Adsorbed layer on the triangular lattice, with a hard core, V₂, V₃ and V₄

The infinite triangular lattice consists of the integer points (x, y), with metric R² = x² + xy + y². Each site has an occupation n = 0 or 1, and H = Σ V nᵢnⱼ, counting each pair once, with couplings labelled by symmetry class. No two particles may form a pair of class 1. The particles model adatoms on the fcc hollow sites of a (111) face, ignoring any lower symmetry of the substrate.

class | R² | example | pairs per site
1 | 1 | (0,0) to (1,0) | 3
2 | 3 | (0,0) to (1,1) | 3
3 | 4 | (0,0) to (2,0) | 3
4 | 7 | (0,0) to (2,1) | 6

Bound the least energy per site E₀ at each coverage θ from 0 to close packing, for (V₂, V₃, V₄) = (−3, −3, −2), (20, 19, −6), (3, 2, −1), (8, 3, −1), (20, 7, 10), (12, 7, 6), (20, 6, 1), (3, 2, 1) and (5, 3, 1).

With spatial averages θ = ⟨n⟩ and P = ⟨nᵢnⱼ⟩, the energy per site is E = 3V₂P₂ + 3V₃P₃ + 6V₄P₄. An inequality that holds in every state of a small cluster can be averaged over all the cluster's symmetry images. That makes it a linear constraint on these moments in any configuration, periodic or not. Below, a, b, c, … are the values on a cluster's sites, in order, and brackets give the classes of their pairs. Coexisting domains of two structures attain the chord between their points (θ, E). Kanamori's method proves a chord to be E₀ by writing E minus the chord as a sum of nonnegative terms.

For (−3, −3, −2), E = −9P₂ − 9P₃ − 12P₄. A search of periodic cells suggests these structures, with moments (θ, P₂, P₃, P₄):
I: the empty lattice; (0, 0, 0, 0); E = 0
II: particles only where x − y ≡ 0 mod 4 (4-site cell); (1/4, 1/12, 1/12, 1/12); E = −5/2
III: particles only where x − y ≡ 0 mod 3 (3-site √3×√3 cell); (1/3, 1/3, 0, 0); E = −3

On the 4-site cluster a (0,0), b (1,0), c (0,1), d (2,1) [ab, ac, bc excluded; bd in class 2; cd in 3; ad in 4], the integer N = a+b+c−d has ⟨N⟩ = 2θ and ⟨N²⟩ = 4θ − 2P₂ − 2P₃ − 2P₄, so N(N−1) ≥ 0 gives L₁ = θ − P₂ − P₃ − P₄ ≥ 0.
On the 4-site cluster a (−1,−1), b (0,0), c (1,0), d (0,1) [bc, bd, cd excluded; ab in 2; ac, ad in 4], N = b+c+d−a has ⟨N⟩ = 2θ and ⟨N²⟩ = 4θ − 2P₂ − 4P₄, so N(N−1) ≥ 0 gives L₂ = θ − P₂ − 2P₄ ≥ 0.
On a (0,−1), b (1,0), c (2,0), d (0,1), e (1,1) [bc, bd, be, ce, de excluded; ab, cd in 2; ad in 3; ac, ae in 4], N = b+c+d+e−a has ⟨N⟩ = 3θ and ⟨N²⟩ = 5θ − 2P₃ − 4P₄, so N(N−1) ≥ 0 gives L₃ = θ − P₃ − 2P₄ ≥ 0.
Chord I–II is exact, as E + 10θ = 8L₁ + L₂ + L₃ ≥ 0.
On a (0,0), b (1,0), c (2,0), d (0,1), e (1,1) [ab, ad, bc, bd, be, ce, de excluded; ae, cd in 2; ac in 3], N = a+b+c+d+e has ⟨N⟩ = 5θ and ⟨N²⟩ = 5θ + 4P₂ + 2P₃, so (N−1)(N−2) ≥ 0 gives L₄ = 1 − 5θ + 2P₂ + P₃ ≥ 0.
Chord II–III is exact, as E − (−6θ − 1) = 10L₁ + L₂ + L₄ ≥ 0.
Also 1/3 − θ = (2/3)L₁ + (1/3)L₄ + (1/3)P₃ + (2/3)P₄, so III is close-packed.

So at chemical potential μ the ground state has θ = 1/4 for −10 < μ < −6. A linear program at fixed θ also bounds E₀, starting from the range that the one-site moment leaves each term alone (Fréchet's inequalities). The table gives its bound at the θ of II and III as larger clusters are admitted, and the worst gap there, relative to |E| = 3 of III.

θ | 1/4 | 1/3 | gap
each term alone (Fréchet) | −15/2 | −10 | 233%
plus L on ≤ 4 sites | −21/8 | −7/2 | 17%
plus L on ≤ 5 sites | −5/2 | −3 | 0

For (20, 19, −6), E = 60P₂ + 57P₃ − 36P₄. The candidates are:
I: θ = 0, E = 0
IV: particles only where 2x − y ≡ 0 mod 7 (7-site √7×√7 cell); (1/7, 0, 0, 1/14); E = −18/7
V: particles only where x − y ≡ 0 mod 5 (5-site cell); (1/5, 1/15, 0, 1/15); E = 8/5
II: θ = 1/4, E = 27/4
III: θ = 1/3, E = 20

Chord I–IV is exact, as E + 18θ = 18L₂ + 78P₂ + 57P₃ ≥ 0.
On the centred hexagon a (1,0), b (2,0), c (0,1), d (1,1), e (2,1), f (0,2), g (1,2) [ab, ac, ad, bd, be, cd, cf, de, df, dg, eg, fg excluded; ae, af, bc, bg, cg, ef in 2; ag, bf, ce in 3], N = a+b+c+d+e+f+g has ⟨N⟩ = 7θ and ⟨N²⟩ = 7θ + 12P₂ + 6P₃, so (N−1)(N−2) ≥ 0 gives L₅ = 1 − 7θ + 6P₂ + 3P₃ ≥ 0.
Chord IV–V is exact, as E − (73θ − 13) = 18L₂ + 13L₅ + 18P₃ ≥ 0.
On a (0,0), b (1,0), c (2,0), d (0,1), e (1,1), f (0,2) [ab, ad, bc, bd, be, ce, de, df, ef excluded; ae, bf, cd in 2; ac, af, cf in 3], N = a+b+c+d+e+f has ⟨N⟩ = 6θ and ⟨N²⟩ = 6θ + 6P₂ + 6P₃, so (N−1)(N−2) ≥ 0 gives L₆ = 1 − 6θ + 3P₂ + 3P₃ ≥ 0.
Chord V–II is exact, as E − (103θ − 19) = 18L₂ + 7L₅ + 12L₆ ≥ 0.
Chord II–III is exact, as E − (159θ − 33) = 18L₂ + 21L₄ + 12L₆ ≥ 0.
So θ = 1/7 for −18 < μ < 73, θ = 1/5 for 73 < μ < 103 and θ = 1/4 for 103 < μ < 159. At θ = 1/3 the linear program's bound, with Fréchet's inequalities always kept, drops from 20 to 58/3 without L₄. No other single L matters there.

For (3, 2, −1), E = 9P₂ + 6P₃ − 6P₄. The candidates are:
I: θ = 0, E = 0
IV: θ = 1/7, E = −3/7
II: θ = 1/4, E = 3/4
III: θ = 1/3, E = 3

Chord I–IV is exact, as E + 3θ = 3L₂ + 12P₂ + 6P₃ ≥ 0.
Chord IV–II is exact, as E − (11θ − 2) = 3L₂ + 2L₅ ≥ 0.
Chord II–III is exact, as E − (27θ − 6) = 3L₂ + 6L₄ ≥ 0.
So θ = 1/7 for −3 < μ < 11 and θ = 1/4 for 11 < μ < 27. At θ = 1/3 the linear program's bound drops from 3 to 7/3 without L₄. No other single L matters there.

For (8, 3, −1), E = 24P₂ + 9P₃ − 6P₄. The candidates are:
I: θ = 0, E = 0
IV: θ = 1/7, E = −3/7
VI: particles only at (0,0), with periods (2,0), (0,2) (4-site 2×2 cell); (1/4, 0, 1/4, 0); E = 9/4
III: θ = 1/3, E = 8

Chord I–IV is exact, as E + 3θ = 3L₂ + 27P₂ + 9P₃ ≥ 0.
Chord IV–VI is exact, as E − (25θ − 4) = 3L₃ + 4L₅ ≥ 0.
Chord VI–III is exact, as E − (69θ − 15) = 6L₁ + 15L₄ ≥ 0.
So θ = 1/7 for −3 < μ < 25 and θ = 1/4 for 25 < μ < 69. At θ = 1/3 the linear program's bound drops from 8 to 7 without L₁ and 14/3 without L₄. No other single L matters there.

For (20, 7, 10), E = 60P₂ + 21P₃ + 60P₄. The candidates are:
I: θ = 0, E = 0
VII: particles only at (0,0), with periods (3,0), (0,3) (9-site 3×3 cell); (1/9, 0, 0, 0); E = 0
VIII: particles only at (0,0), (0,2), with periods (2,2), (−2,4) (12-site 2√3×2√3 cell); (1/6, 0, 1/12, 0); E = 7/4
VI: θ = 1/4, E = 21/4
III: θ = 1/3, E = 20

Chord I–VII is exact, as E = 60P₂ + 21P₃ + 60P₄ ≥ 0.
On a (2,−1), b (0,0), c (1,0), d (2,0), e (−1,1), f (0,1), g (1,1), k (0,2), l (1,2) [ac, ad, bc, be, bf, cd, cf, cg, dg, ef, fg, fk, gk, gl, kl excluded; ab, ag, bg, ce, ck, df, dl, ek, fl in 2; af, bd, bk, cl, dk, eg in 3; ae, ak, al, bl, de, el in 4], N = a+b+c+d+e+f+g+k+l has ⟨N⟩ = 9θ and ⟨N²⟩ = 9θ + 18P₂ + 12P₃ + 12P₄, so (N−1)(N−2) ≥ 0 gives L₇ = 1 − 9θ + 9P₂ + 6P₃ + 6P₄ ≥ 0.
Chord VII–VIII is exact, as E − ((63/2)θ − 7/2) = (7/2)L₇ + (57/2)P₂ + 39P₄ ≥ 0.
On a (2,−1), b (−1,0), c (0,0), d (1,0), e (−1,1), f (0,1), g (1,1), k (0,2) [ad, bc, be, cd, ce, cf, df, dg, ef, fg, fk, gk excluded; ac, ag, bf, cg, de, dk, ek in 2; af, bd, ck, eg in 3; ab, ae, ak, bg, bk in 4], N = a+b+c+d+e+f+g+k has ⟨N⟩ = 8θ and ⟨N²⟩ = 8θ + 14P₂ + 8P₃ + 10P₄, so (N−1)(N−2) ≥ 0 gives L₈ = 1 − 8θ + 7P₂ + 4P₃ + 5P₄ ≥ 0.
Chord VIII–VI is exact, as E − (42θ − 21/4) = (21/4)L₈ + (93/4)P₂ + (135/4)P₄ ≥ 0.
Chord VI–III is exact, as E − (177θ − 39) = 18L₁ + 39L₄ + 78P₄ ≥ 0.
So θ = 1/9 for 0 < μ < 63/2, θ = 1/6 for 63/2 < μ < 42 and θ = 1/4 for 42 < μ < 177. At θ = 1/3 the linear program's bound drops from 20 to 17 without L₁ and 34/3 without L₄. No other single L matters there.

For (12, 7, 6), E = 36P₂ + 21P₃ + 36P₄. The candidates are:
I: θ = 0, E = 0
VII: θ = 1/9, E = 0
VIII: θ = 1/6, E = 7/4
IX: particles only at (0,0), (1,1), with periods (3,0), (0,3) (9-site 3×3 cell); (2/9, 1/9, 0, 0); E = 4
VI: θ = 1/4, E = 21/4
III: θ = 1/3, E = 12

Chord I–VII is exact, as E = 36P₂ + 21P₃ + 36P₄ ≥ 0.
Chord VII–VIII is exact, as E − ((63/2)θ − 7/2) = (7/2)L₇ + (9/2)P₂ + 15P₄ ≥ 0.
Chord VIII–IX is exact, as E − ((81/2)θ − 5) = (1/2)L₇ + (9/2)L₈ + (21/2)P₄ ≥ 0.
On a (0,0), b (1,0), c (2,0), d (0,1), e (1,1), f (2,1) [ab, ad, bc, bd, be, ce, cf, de, ef excluded; ae, bf, cd in 2; ac, df in 3; af in 4], N = a+b+c+d+e+f has ⟨N⟩ = 6θ and ⟨N²⟩ = 6θ + 6P₂ + 4P₃ + 2P₄, so (N−1)(N−2) ≥ 0 gives L₉ = 1 − 6θ + 3P₂ + 2P₃ + P₄ ≥ 0.
Chord IX–VI is exact, as E − (45θ − 6) = (9/2)L₈ + (3/2)L₉ + 12P₄ ≥ 0.
Chord VI–III is exact, as E − (81θ − 15) = 9L₄ + 6L₉ + 30P₄ ≥ 0.
So θ = 1/9 for 0 < μ < 63/2, θ = 1/6 for 63/2 < μ < 81/2, θ = 2/9 for 81/2 < μ < 45 and θ = 1/4 for 45 < μ < 81.

For (20, 6, 1), E = 60P₂ + 18P₃ + 6P₄. The candidates are:
I: θ = 0, E = 0
VII: θ = 1/9, E = 0
IV: θ = 1/7, E = 3/7
X: particles only where 2x − y ≡ 0 mod 6 (6-site cell); (1/6, 0, 1/18, 1/36); E = 7/6
VI: θ = 1/4, E = 9/2
III: θ = 1/3, E = 20

Chord I–VII is exact, as E = 60P₂ + 18P₃ + 6P₄ ≥ 0.
On a (2,−1), b (0,0), c (1,0), d (2,0), e (0,1), f (1,1), g (2,1), k (0,2), l (1,2) [ac, ad, bc, be, cd, ce, cf, df, dg, ef, ek, fg, fk, fl, gl, kl excluded; ab, af, bf, cg, ck, de, dl, el, gk in 2; ae, ag, bd, bk, cl, dk, eg in 3; ak, al, bg, bl in 4], N = a+b+c+d+e+f+g+k+l has ⟨N⟩ = 9θ and ⟨N²⟩ = 9θ + 18P₂ + 14P₃ + 8P₄, so (N−1)(N−2) ≥ 0 gives L₁₀ = 1 − 9θ + 9P₂ + 7P₃ + 4P₄ ≥ 0.
Chord VII–IV is exact, as E − ((27/2)θ − 3/2) = (3/2)L₁₀ + (93/2)P₂ + (15/2)P₃ ≥ 0.
Chord IV–X is exact, as E − (31θ − 4) = (5/2)L₅ + (3/2)L₁₀ + (63/2)P₂ ≥ 0.
On a (1,−1), b (2,−1), c (0,0), d (1,0), e (2,0), f (3,0), g (0,1), k (1,1), l (2,1), m (0,2), add these lines, whose means follow the arrows:
  −(a + b + d + e + f + g + k + m) → −8θ
  ae + ag + bc + bf + bk + dm + eg + fk + lm → 9P₂
  ak + bg + df + em → 4P₃
  af + am + bm + fg + fm − cl → 4P₄
Over 63 allowed states the least sum is −1, so L₁₁ = 1 − 8θ + 9P₂ + 4P₃ + 4P₄ ≥ 0.
Chord X–VI is exact, as E − (40θ − 11/2) = 4L₅ + (3/2)L₁₁ + (45/2)P₂ ≥ 0.
Chord VI–III is exact, as E − (186θ − 42) = 24L₁ + 42L₄ + 30P₄ ≥ 0.
So θ = 1/9 for 0 < μ < 27/2, θ = 1/7 for 27/2 < μ < 31, θ = 1/6 for 31 < μ < 40 and θ = 1/4 for 40 < μ < 186. At θ = 1/3 the linear program's bound drops from 20 to 16 without L₁. No other single L matters there.

For (3, 2, 1), E = 9P₂ + 6P₃ + 6P₄. The candidates are:
I: θ = 0, E = 0
VII: θ = 1/9, E = 0
IX: θ = 2/9, E = 1
III: θ = 1/3, E = 3

Chord I–VII is exact, as E = 9P₂ + 6P₃ + 6P₄ ≥ 0.
Chord VII–IX is exact, as E − (9θ − 1) = L₇ ≥ 0.
Chord IX–III is exact, as E − (18θ − 3) = 3L₉ + 3P₄ ≥ 0.
So θ = 1/9 for 0 < μ < 9 and θ = 2/9 for 9 < μ < 18.

For (5, 3, 1), E = 15P₂ + 9P₃ + 6P₄. The candidates are:
I: θ = 0, E = 0
VII: θ = 1/9, E = 0
X: θ = 1/6, E = 2/3
IX: θ = 2/9, E = 5/3
VI: θ = 1/4, E = 9/4
III: θ = 1/3, E = 5

Chord I–VII is exact, as E = 15P₂ + 9P₃ + 6P₄ ≥ 0.
Chord VII–X is exact, as E − (12θ − 4/3) = (1/3)L₇ + L₁₀ + 3P₂ ≥ 0.
On a (0,−1), b (1,−1), c (2,−1), d (−1,0), e (0,0), f (1,0), g (2,0), k (−1,1), l (0,1), m (1,1), o (−1,2), p (0,2), add:
  −3(a + c + d + g + o + p) − 5(b + k + m) − 7(e + f + l) → −54θ
  5(bl + em + fk) + 3(af + ce + dl + eo + fp + gl) + 2(ak + bd + bg + cm + kp + mo) → 45P₂
  3(al + bk + bm + cl + df + eg + ep + fo + km) + ac + do + gp → 30P₃
  ag + am + ao + bo + bp + cd + ck + cp + dm + dp + gk + go → 12P₄
Over 115 allowed states the least sum is −7, so L₁₂ = 7 − 54θ + 45P₂ + 30P₃ + 12P₄ ≥ 0.
On a cluster of 18 sites, optimized weights (not listed), checked on all 1,019 allowed states, give L₁₃ = 14 − 108θ + 90P₂ + 53P₃ + 38P₄ ≥ 0.
Chord X–IX is exact, as E − (18θ − 7/3) = (1/21)L₁₂ + (1/7)L₁₃ ≥ 0.
On a (0,0), b (1,0), c (2,0), d (0,1), e (1,1), f (2,1), g (1,2) [ab, ad, bc, bd, be, ce, cf, de, ef, eg, fg excluded; ae, bf, cd, cg, dg in 2; ac, bg, df in 3; af, ag in 4], N = a+b+c+d+e+f+g has ⟨N⟩ = 7θ and ⟨N²⟩ = 7θ + 10P₂ + 6P₃ + 4P₄, so (N−1)(N−2) ≥ 0 gives L₁₄ = 1 − 7θ + 5P₂ + 3P₃ + 2P₄ ≥ 0.
Chord IX–VI is exact, as E − (21θ − 3) = 3L₁₄ ≥ 0.
Chord VI–III is exact, as E − (33θ − 6) = 3L₄ + 3L₉ + 3P₄ ≥ 0.
So θ = 1/9 for 0 < μ < 12, θ = 1/6 for 12 < μ < 18, θ = 2/9 for 18 < μ < 21 and θ = 1/4 for 21 < μ < 33.

The searches whose results were kept took 0.7 s, with candidate clusters and inequalities already listed.